A lower bound worked in full for HSiNH⁻ with Si–N at 2.8 Å, (4e, 4o)

The model geometry is planar Cs, with these bond lengths in Å: Si–N 1.67; N–H1 1.03; Si–H2 1.63. Angles: H1–N–Si 113°, H2–Si–N 106°. Dihedral: H1–N–Si–H2 0°. From there Si–N is set to 2.8 Å, the pieces moving rigidly. H is the Coulomb Hamiltonian of 4 electrons in the 4 natural orbitals of a ¹A′ CASSCF/cc-pVDZ solution, with 10 inner orbitals (9 a′, 1 a″) kept full.

Orbitals (Cs labels; main atomic weights):
1 (a′): σ(Si–N); N 2p 64%, Si 3p 34%
2 (a″): π(Si–N); N 2p 54%, Si 3p 45%
3 (a″): π*(Si–N); Si 3p 53%, N 2p 46%
4 (a′): σ*(Si–N); Si 3p 59%, N 2p 32%

With E_pq = Σ_σ a†_pσ a_qσ, and leaving out the constant energy of the nuclei and inner orbitals, H = Σ h_pq E_pq + ½ Σ (pq|rs)(E_pq E_rs − δ_qr E_ps). The integrals below, rounded to whole millihartrees (mEh), define this finite model, whose lower bounds say nothing about the continuum. Those not related to them by permutation symmetry are zero.
h₁₁ = −1222, h₂₂ = −1049, h₃₃ = −975, h₄₄ = −945, h₁₄ = −300, h₂₃ = −343
(11|11) = 435, (22|22) = 346, (33|33) = 340, (44|44) = 379, (11|22) = 351, (11|33) = 339, (11|44) = 389, (22|33) = 341, (22|44) = 329, (33|44) = 326
(12|12) = 18, (13|13) = 13, (14|14) = 148, (23|23) = 166, (24|24) = 15, (34|34) = 16
(11|14) = 123, (11|23) = 120, (12|13) = 8, (12|24) = 4, (12|34) = 15, (13|24) = 12, (13|34) = 5, (14|22) = 80, (14|23) = 129, (14|33) = 69, (14|44) = 72, (22|23) = 96, (23|33) = 78, (23|44) = 67, (24|34) = 1

Enclose its lowest singlet energy E by a trial state and a certificate short enough to check.

Energy bounds are rounded outwards (lower ones down, upper ones up), and floors on eigenvalues and the certificate's constant are rounded down. Gaps come from the printed energies.

The determinant Φ with occupations |2200⟩ has E₀ = 2h₁₁ + 2h₂₂ + (11|11) + (22|22) + 4(11|22) − 2(12|12) = −2393. These orthogonal functions have its spin:
E₃₂²Φ/2, with coupling to Φ (23|23) = 166, lies −2h₂₂ + 2h₃₃ − (22|22) + (33|33) − 4(11|22) + 4(11|33) + 2(12|12) − 2(13|13) = 104 above it
E₄₁²Φ/2, with coupling to Φ (14|14) = 148, lies −2h₁₁ + 2h₄₄ − (11|11) + (44|44) − 4(11|22) + 4(22|44) + 2(12|12) − 2(24|24) = 416 above it
E₃₁²E₄₂²Φ/4, with coupling to Φ 0
E₃₂E₄₁Φ, with squared norm 4 and coupling to Φ −2(13|24) + 4(14|23) = 492
On Φ and these, H − E₀ has the lower triangle [0; 166, 104; 148, 0, 416; 0, 148, 166, 544; 492, 486, 486, 492, 2240]. The coefficients 1, −0.62, −0.27, 0.23, −0.06 give E ≤ −2393 − 262.1556/1.5246 ≤ −2564.95. Full CI, which is numerically exact, gives E ≤ −2574.352, so the correlation energy E₀ − E is 181.352 mEh.

On 4 electrons, H is a sum over pairs of K = (h + h′)/3 + v, where h and h′ act on the pair's two electrons and v is their repulsion. A singlet has on average 3 singlet and 3 triplet pairs. Each costs at least K's lowest eigenvalue for its spin (the D condition). The normalized pair 11 has 2×(−1222)/3 + 435 = −379.7, and 12 has (−1222 − 1049)/3 + 351 ± 18. Here are K's blocks, as rounded lower triangles, each with a floor on its eigenvalues that was proved by exact elimination.
Singlet 11, 14, 22, 23, 33, 44: [−379.7; 32.5, −185.3; 18.0, 5.7, −353.3; 11.3, 27.0, −25.9, −167.7; 13.0, 7.1, 166.0, −51.4, −310.0; 148.0, −39.6, 15.0, 1.4, 16.0, −251.0] ≥ −500.6
Singlet 12, 13, 24, 34: [−388.0; 13.7, −380.3; −16.0, 144.0, −320.7; 141.0, −26.0, −46.3, −298.0] ≥ −507.7
Triplet 12, 13, 24, 34: [−424.0; −2.3, −406.3; 24.0, −114.0, −350.7; −117.0, 36.0, −48.3, −330.0] ≥ −510.9
Triplet 14, 23: [−481.3; 3.0, −499.7] ≥ −500.2
So E ≥ −3×507.7 − 3×510.9 = −3055.8, a gap of 265% of the correlation energy.

Holes give the Q condition. The full shell has the Fock elements F₁₁ = −1222 + 435 + 2×351 − 18 + 2×339 − 13 + 2×389 − 148 = 1192, F₂₂ = −1049 + 346 + 2×351 − 18 + 2×341 − 166 + 2×329 − 15 = 1140, F₃₃ = −975 + 340 + 2×339 − 13 + 2×341 − 166 + 2×326 − 16 = 1182, F₄₄ = −945 + 379 + 2×389 − 148 + 2×329 − 15 + 2×326 − 16 = 1343, F₁₄ = 184 and F₂₃ = 196, and the energy tr(h + F) = 666. Its 4 holes have −F for h and the same repulsion, and form 3 singlet and 3 triplet pairs.
Singlet 11, 14, 22, 23, 33, 44: [−359.7; 87.2, −308.0; 18.0, 5.7, −414.0; 11.3, 27.0, 43.4, −267.0; 13.0, 7.1, 166.0, 17.9, −448.0; 148.0, 15.1, 15.0, 1.4, 16.0, −516.3] ≥ −610.1
Singlet 12, 13, 24, 34: [−408.3; 62.7, −439.3; 22.7, 144.0, −483.7; 141.0, 12.7, 2.7, −499.7] ≥ −616.4
Triplet 12, 13, 24, 34: [−444.3; 46.7, −465.3; −14.7, −114.0, −513.7; −117.0, −2.7, 0.7, −531.7] ≥ −621.5
Triplet 14, 23: [−604.0; 3.0, −599.0] ≥ −605.5
So E ≥ 666 − 3×616.4 − 3×621.5 = −3047.7, a gap of 261%.

Subtracting squares first does better. Let γ_pq = ⟨E_pq⟩ and Γ_pq,rs = Σ_στ ⟨a†_pσ a†_qτ a_sτ a_rσ⟩ = Γ_qp,sr = Γ_rs,pq in a real state, so that ⟨H⟩ = Σ h_pq γ_pq + ½ Σ (pr|qs) Γ_pq,rs. ‖B‖² is ⟨B†B⟩ summed over any spin components, P†_pq = a†_p↑a†_q↓ + a†_q↑a†_p↓ (one term if p = q), and σ_pq = a†_p σ a_q with Pauli's matrices.
s₁ = ‖E₁₄ + 0.65E₃₂ + 0.62E₂₃ + 0.47E₄₁‖² = 0.2209γ₁₁ + 0.4225γ₂₂ + 0.3844γ₃₃ + γ₄₄ + 1.2209Γ₁₄,₄₁ + 0.8069Γ₂₃,₃₂ + 0.94Γ₁₁,₄₄ + 1.8828Γ₁₂,₄₃ + 1.851Γ₁₃,₄₂ + 0.806Γ₂₂,₃₃
s₂ = ‖P†₁₁ + 0.85P†₂₂ + 0.6P†₁₄ + 0.37P†₃₃‖² = 2.5794 − 1.36γ₁₁ − 0.7225γ₂₂ − 0.1369γ₃₃ − 0.36γ₄₄ − 1.2γ₁₄ + 0.5Γ₁₁,₁₁ + 0.36Γ₁₄,₁₄ + 0.36Γ₁₄,₄₁ + 0.36125Γ₂₂,₂₂ + 0.06845Γ₃₃,₃₃ + 1.2Γ₁₁,₁₄ + 0.85Γ₁₁,₂₂ + 0.37Γ₁₁,₃₃ + 1.02Γ₁₄,₂₂ + 0.444Γ₁₄,₃₃ + 0.3145Γ₂₂,₃₃
s₃ = ‖E₂₃ − 0.63E₄₄ + 0.58E₃₂ + 0.28E₄₁‖² = 0.0784γ₁₁ + 0.3364γ₂₂ + γ₃₃ + 0.3969γ₄₄ − 0.3528γ₁₄ + 0.0784Γ₁₄,₄₁ + 1.3364Γ₂₃,₃₂ + 0.3969Γ₄₄,₄₄ + 0.56Γ₁₂,₄₃ + 0.3248Γ₁₃,₄₂ − 0.3528Γ₁₄,₄₄ + 1.16Γ₂₂,₃₃ − 1.9908Γ₂₄,₃₄
s₄ = ‖P†₁₁ + 0.53P†₁₄ + 0.3P†₄₄ + 0.11P†₂₃‖² = 1.676 − 1.2809γ₁₁ − 0.0121γ₂₂ − 0.0121γ₃₃ − 0.3709γ₄₄ − 1.378γ₁₄ + 0.5Γ₁₁,₁₁ + 0.2809Γ₁₄,₁₄ + 0.2809Γ₁₄,₄₁ + 0.0121Γ₂₃,₂₃ + 0.0121Γ₂₃,₃₂ + 0.045Γ₄₄,₄₄ + 1.06Γ₁₁,₁₄ + 0.22Γ₁₁,₂₃ + 0.3Γ₁₁,₄₄ + 0.1166Γ₁₄,₂₃ + 0.1166Γ₁₄,₃₂ + 0.318Γ₁₄,₄₄ + 0.066Γ₂₃,₄₄
s₅ = ‖P†₁₂ + 0.66P†₁₃ + 0.42P†₂₄ + 0.28P†₃₄‖² = 3.3808 − 1.4356γ₁₁ − 1.1764γ₂₂ − 0.514γ₃₃ − 0.2548γ₄₄ − 1.2096γ₁₄ − 1.5552γ₂₃ + Γ₁₂,₁₂ + Γ₁₂,₂₁ + 0.4356Γ₁₃,₁₃ + 0.4356Γ₁₃,₃₁ + 0.1764Γ₂₄,₂₄ + 0.1764Γ₂₄,₄₂ + 0.0784Γ₃₄,₃₄ + 0.0784Γ₃₄,₄₃ + 1.32Γ₁₂,₁₃ + 0.84Γ₁₂,₂₄ + 1.32Γ₁₂,₃₁ + 0.56Γ₁₂,₃₄ + 0.84Γ₁₂,₄₂ + 0.56Γ₁₂,₄₃ + 0.5544Γ₁₃,₂₄ + 0.3696Γ₁₃,₃₄ + 0.5544Γ₁₃,₄₂ + 0.3696Γ₁₃,₄₃ + 0.2352Γ₂₄,₃₄ + 0.2352Γ₂₄,₄₃
s₆ = ‖σ₃₃ − 0.95σ₁₄ + 0.74σ₂₃‖² = 4.6428γ₃₃ + 2.7075γ₄₄ − 1.805Γ₁₄,₁₄ − 0.9025Γ₁₄,₄₁ − 1.0952Γ₂₃,₂₃ − 0.5476Γ₂₃,₃₂ − 3Γ₃₃,₃₃ + 2.812Γ₁₃,₂₄ + 3.8Γ₁₃,₃₄ + 1.406Γ₁₃,₄₂ + 1.9Γ₁₃,₄₃ − 4.44Γ₂₃,₃₃
s₇ = ‖E₃₄ + 0.67E₂₄ + 0.46E₁₃ + 0.23E₃₁‖² = 0.0529γ₁₁ + 0.2116γ₃₃ + 1.4489γ₄₄ + 0.46γ₁₄ + 0.2645Γ₁₃,₃₁ + 0.4489Γ₂₄,₄₂ + Γ₃₄,₄₃ + 0.2116Γ₁₁,₃₃ + 0.3082Γ₁₂,₃₄ + 0.46Γ₁₃,₃₄ + 0.6164Γ₁₄,₃₂ + 0.92Γ₁₄,₃₃ + 1.34Γ₂₄,₄₃
s₈ = ‖P†₁₃ − 0.79P†₁₂ + 0.77P†₂₄ − 0.69P†₃₄‖² = 5.3862 − 1.6241γ₁₁ − 1.217γ₂₂ − 1.4761γ₃₃ − 1.069γ₄₄ + 2.5966γ₁₄ + 2.6426γ₂₃ + 0.6241Γ₁₂,₁₂ + 0.6241Γ₁₂,₂₁ + Γ₁₃,₁₃ + Γ₁₃,₃₁ + 0.5929Γ₂₄,₂₄ + 0.5929Γ₂₄,₄₂ + 0.4761Γ₃₄,₃₄ + 0.4761Γ₃₄,₄₃ − 1.58Γ₁₂,₁₃ − 1.2166Γ₁₂,₂₄ − 1.58Γ₁₂,₃₁ + 1.0902Γ₁₂,₃₄ − 1.2166Γ₁₂,₄₂ + 1.0902Γ₁₂,₄₃ + 1.54Γ₁₃,₂₄ − 1.38Γ₁₃,₃₄ + 1.54Γ₁₃,₄₂ − 1.38Γ₁₃,₄₃ − 1.0626Γ₂₄,₃₄ − 1.0626Γ₂₄,₄₃
s₉ = ‖P†₂₃ + 0.93P†₁₄ − 0.53P†₁₁ − 0.28P†₄₄‖² = 4.0891 − 1.1458γ₁₁ − γ₂₂ − γ₃₃ − 0.9433γ₄₄ + 1.5066γ₁₄ + 0.14045Γ₁₁,₁₁ + 0.8649Γ₁₄,₁₄ + 0.8649Γ₁₄,₄₁ + Γ₂₃,₂₃ + Γ₂₃,₃₂ + 0.0392Γ₄₄,₄₄ − 0.9858Γ₁₁,₁₄ − 1.06Γ₁₁,₂₃ + 0.1484Γ₁₁,₄₄ + 1.86Γ₁₄,₂₃ + 1.86Γ₁₄,₃₂ − 0.5208Γ₁₄,₄₄ − 0.56Γ₂₃,₄₄

In ⟨H⟩ − 117.1s₁ − 15s₂ − 35s₃ − 80.1s₄ − 18s₅ − 1.6s₆ − 12s₇ − 3s₈ − 2.7s₉, these coefficients change:
constant: −2.5794×15 − 1.676×80.1 − 3.3808×18 − 5.3862×3 − 4.0891×2.7 ≥ −261
γ₁₁: −1222 − 0.2209×117.1 + 1.36×15 − 0.0784×35 + 1.2809×80.1 + 1.4356×18 − 0.0529×12 + 1.6241×3 + 1.1458×2.7 ≈ −1094.44
γ₂₂: −1049 − 0.4225×117.1 + 0.7225×15 − 0.3364×35 + 0.0121×80.1 + 1.1764×18 + 1.217×3 + 2.7 ≈ −1070.92
γ₃₃: −975 − 0.3844×117.1 + 0.1369×15 − 35 + 0.0121×80.1 + 0.514×18 − 4.6428×1.6 − 0.2116×12 + 1.4761×3 + 2.7 ≈ −1045.58
γ₄₄: −945 − 117.1 + 0.36×15 − 0.3969×35 + 0.3709×80.1 + 0.2548×18 − 2.7075×1.6 − 1.4489×12 + 1.069×3 + 0.9433×2.7 ≈ −1052.26
γ₁₄: −600 + 1.2×15 + 0.3528×35 + 1.378×80.1 + 1.2096×18 − 0.46×12 − 2.5966×3 − 1.5066×2.7 ≈ −454.88
γ₂₃: −686 + 1.5552×18 − 2.6426×3 ≈ −665.93
Γ₁₁,₁₁: 217.5 − 0.5×15 − 0.5×80.1 − 0.14045×2.7 ≈ 169.57
Γ₁₂,₁₂: 351 − 18 − 0.6241×3 ≈ 331.13
Γ₁₂,₂₁: 18 − 18 − 0.6241×3 ≈ −1.87
Γ₁₃,₁₃: 339 − 0.4356×18 − 3 ≈ 328.16
Γ₁₃,₃₁: 13 − 0.4356×18 − 0.2645×12 − 3 ≈ −1.01
Γ₁₄,₁₄: 389 − 0.36×15 − 0.2809×80.1 + 1.805×1.6 − 0.8649×2.7 ≈ 361.65
Γ₁₄,₄₁: 148 − 1.2209×117.1 − 0.36×15 − 0.0784×35 − 0.2809×80.1 + 0.9025×1.6 − 0.8649×2.7 ≈ −26.5
Γ₂₂,₂₂: 173 − 0.36125×15 ≈ 167.58
Γ₂₃,₂₃: 341 − 0.0121×80.1 + 1.0952×1.6 − 2.7 ≈ 339.08
Γ₂₃,₃₂: 166 − 0.8069×117.1 − 1.3364×35 − 0.0121×80.1 + 0.5476×1.6 − 2.7 ≈ 21.94
Γ₂₄,₂₄: 329 − 0.1764×18 − 0.5929×3 ≈ 324.05
Γ₂₄,₄₂: 15 − 0.1764×18 − 0.4489×12 − 0.5929×3 ≈ 4.66
Γ₃₃,₃₃: 170 − 0.06845×15 + 3×1.6 ≈ 173.77
Γ₃₄,₃₄: 326 − 0.0784×18 − 0.4761×3 ≈ 323.16
Γ₃₄,₄₃: 16 − 0.0784×18 − 12 − 0.4761×3 ≈ 1.16
Γ₄₄,₄₄: 189.5 − 0.3969×35 − 0.045×80.1 − 0.0392×2.7 ≈ 171.9
Γ₁₁,₁₄: 246 − 1.2×15 − 1.06×80.1 + 0.9858×2.7 ≈ 145.76
Γ₁₁,₂₂: 18 − 0.85×15 = 5.25
Γ₁₁,₂₃: 16 − 0.22×80.1 + 1.06×2.7 = 1.24
Γ₁₁,₃₃: 13 − 0.37×15 − 0.2116×12 ≈ 4.91
Γ₁₁,₄₄: 148 − 0.94×117.1 − 0.3×80.1 − 0.1484×2.7 ≈ 13.5
Γ₁₂,₁₃: 240 − 1.32×18 + 1.58×3 = 220.98
Γ₁₂,₂₄: 8 − 0.84×18 + 1.2166×3 ≈ −3.47
Γ₁₂,₃₁: 16 − 1.32×18 + 1.58×3 = −3.02
Γ₁₂,₃₄: 24 − 0.56×18 − 0.3082×12 − 1.0902×3 ≈ 6.95
Γ₁₂,₄₂: 160 − 0.84×18 + 1.2166×3 ≈ 148.53
Γ₁₂,₄₃: 258 − 1.8828×117.1 − 0.56×35 − 0.56×18 − 1.0902×3 ≈ 4.57
Γ₁₃,₂₄: 30 − 0.5544×18 − 2.812×1.6 − 1.54×3 ≈ 10.9
Γ₁₃,₃₄: 10 − 0.3696×18 − 3.8×1.6 − 0.46×12 + 1.38×3 ≈ −4.11
Γ₁₃,₄₂: 258 − 1.851×117.1 − 0.3248×35 − 0.5544×18 − 1.406×1.6 − 1.54×3 ≈ 13.03
Γ₁₃,₄₃: 138 − 0.3696×18 − 1.9×1.6 + 1.38×3 ≈ 132.45
Γ₁₄,₂₂: 8 − 1.02×15 = −7.3
Γ₁₄,₂₃: 30 − 0.1166×80.1 − 1.86×2.7 ≈ 15.64
Γ₁₄,₃₂: 24 − 0.1166×80.1 − 0.6164×12 − 1.86×2.7 ≈ 2.24
Γ₁₄,₃₃: 10 − 0.444×15 − 0.92×12 = −7.7
Γ₁₄,₄₄: 144 + 0.3528×35 − 0.318×80.1 + 0.5208×2.7 ≈ 132.28
Γ₂₂,₃₃: 166 − 0.806×117.1 − 0.3145×15 − 1.16×35 ≈ 26.3
Γ₂₃,₃₃: 156 + 4.44×1.6 ≈ 163.1
Γ₂₃,₄₄: 2 − 0.066×80.1 + 0.56×2.7 ≈ −1.77
Γ₂₄,₃₄: 134 + 1.9908×35 − 0.2352×18 + 1.0626×3 ≈ 202.63
Γ₂₄,₄₃: 2 − 0.2352×18 − 1.34×12 + 1.0626×3 ≈ −15.13
Sharing each, unrounded, among its equal moments gives new integrals, and a new K.
Singlet 11, 14, 22, 23, 33, 44: [−390.48; −4.15, −380.42; 5.25, −5.16, −378.78; 0.88, 8.94, −21.20, −344.47; 4.91, −5.44, 26.30, −41.63, −349.51; 13.50, −13.68, 15.00, −1.25, 16.00, −357.71] ≥ −395.58
Singlet 12, 13, 24, 34: [−392.53; −2.01, −386.19; −3.28, 11.97, −379.02; 5.76, −11.65, −17.24, −374.96] ≥ −395.57
Triplet 12, 13, 24, 34: [−388.79; 1.01, −384.17; −0.19, −1.06, −388.34; 1.19, 7.53, −2.11, −377.28] ≥ −389.24
Triplet 14, 23: [−327.41; 6.70, −388.36] ≥ −389.09
So E ≥ −261 − 3×395.58 − 3×389.24 = −2615.46, a gap of 23%, and with the short trial state −2615.46 ≤ E ≤ −2564.95.

What each square buys, with the weights optimized afresh each time:
square | E ≥ with those up to it | E ≥ with all but it
s₁ | −2722.8 | −2998
s₂ | −2706.0 | −2631.6
s₃ | −2691.1 | −2678.6
s₄ | −2647.2 | −2676.3
s₅ | −2641.5 | −2643.3
s₆ | −2627.2 | −2625.8
s₇ | −2619.2 | −2627.1
s₈ | −2615.6 | −2619.1
s₉ | −2615.2 | −2615.6

A semidefinite program over all squares of aa, a†a† and a†a (DQG) certifies −2583.02 (a gap of 4.8%, in 0.06 s). Adding T1 and T2′, the sums of two squares of cubic operators whose three-electron terms cancel, gives −2576.227 (a gap of 1.0%, in 0.2 s).